Gap of a frustration-free condensate with 3 modes

N bosons with annihilators a, b, c have the Hamiltonian H/N, where H = 3B₁†B₁ + 3B₂†B₂ + 2B₃†B₃ + 2B₄†B₄ + 3B₅†B₅ and
B₁ = a² − ac
B₂ = 2ab − b²
B₃ = ab − bc
B₄ = 4ac − b²
B₅ = 2ac − bc
Bound the least nonzero level Δ as N → ∞.

All bounds are rounded outwards (lower ones down, upper ones up). The percentage width comes from the printed bounds.

H is a sum of positive terms hᵢⱼ, one for each pair of particles. On monomials in the creation operators it acts by differentiation, and is an integer matrix. Two particles: H = [[6,0,−3,0,0], [0,14,0,−12,−2], [−6,0,47,−16,−6], [0,−6,−8,10,0], [0,−2,−6,0,5]] on a²,ab,ac,b²,bc; and H = 0 on any other pair. So a pair term has norm at most 51.446.

Upper bounds. A condensate φ on which every B vanishes has zero energy. Move one boson to an eigenvector of the weighted sum of ∇B∇Bᵀ/|φ|². That state is an eigenstate of H/N up to an error of order 1/√N, so each nonzero eigenvalue x is at least Δ. For example, by amplitudes a:b:c,
0:0:1 has [[47,−6,0], [−6,5,0], [0,0,0]], x(x² − 52x + 199) = 0, so Δ ≤ 26 − 3√53 ≤ 4.1597.
1:2:1 has [[103,−62,21], [−62,47,−32], [21,−32,43]]/6, x(6x² − 193x + 997) = 0, so Δ ≤ 6.466.

Lower bounds. H² sums products of pair terms that coincide (≥ 0), share one particle (T) or are disjoint (R ≥ 0). If T + tR ≥ κH for n particles and some fixed t, averaging over the n-subsets of N particles gives T + tR(n − 3)/(N − 3) ≥ κH(N − 2)/(n − 2). For large N the left side is at most H², so Δ ≥ κ/(n − 2). For n = 3, κ is the least generalized eigenvalue away from the zero mode. On the class of connected states on which H acts:
a³,a²b,a²c,ab²,abc,ac²,b³,b²c,bc²: H = [[18,0,−6,0,0,0,0,0,0], [0,34,0,−12,−5,0,0,0,0], [−18,0,100,−16,−6,−6,0,0,0], [0,−12,−16,38,0,0,−36,−4,0], [0,−10,−12,0,66,0,−48,−24,−4], [0,0,−6,0,0,94,0,−16,−12], [0,0,0,−12,−8,0,30,0,0], [0,0,0,−4,−12,−16,0,20,0], [0,0,0,0,−2,−12,0,0,10]], T = [[270,0,−390,48,18,36,0,0,0], [0,752,36,−576,−303,0,528,132,20], [−1170,36,5636,−1296,−684,−846,864,256,60], [144,−576,−1296,1448,324,160,−1584,−156,0], [108,−606,−1368,648,2430,288,−1872,−1152,−228], [108,0,−846,160,144,4490,0,−912,−624], [0,176,288,−528,−312,0,816,120,32], [0,132,256,−156,−576,−912,360,530,120], [0,20,60,0,−114,−624,96,120,122]], κ = −0.7269
That proves nothing.

Lower bounds on Δ as n grows. Knabe's version uses only the n-particle gap ε and the pair term's norm, and the other columns are κ/(n − 2):
n | largest matrix | gap ε of H ≥ | Knabe (ε − 51.446)/(n − 2) | t = 0 | t = 1 | t = 100 | seconds
3 | 9 | 8.26 | none | fails (≈ −0.73) | fails (≈ −0.73) | fails (≈ −0.73) | 0.02
4 | 14 | 11.27 | none | 0.604 | 1.10 | 3.09 | 0.02
5 | 20 | 14.83 | none | 1.13 | 1.99 | 3.89 | 0.02
7 | 35 | 23.15 | none | 1.56 | 3.06 | 4.135 | 0.03
10 | 65 | 36.09 | none | 1.79 | 3.72 | 4.1502 | 0.04
15 | 135 | 57.08 | 0.433 | 1.94 | 3.93 | 4.1542 | 0.1
25 | 350 | 98.77 | 2.05 | 2.05 | 4.03 | 4.1566 | 0.8

So 4.1566 ≤ Δ ≤ 4.1597, a width of 0.075% of the upper bound. A worst state (uncertified) at n = 25, t = 100 has mean composition <1:4:96%, against 0:0:100% for the best condensate above.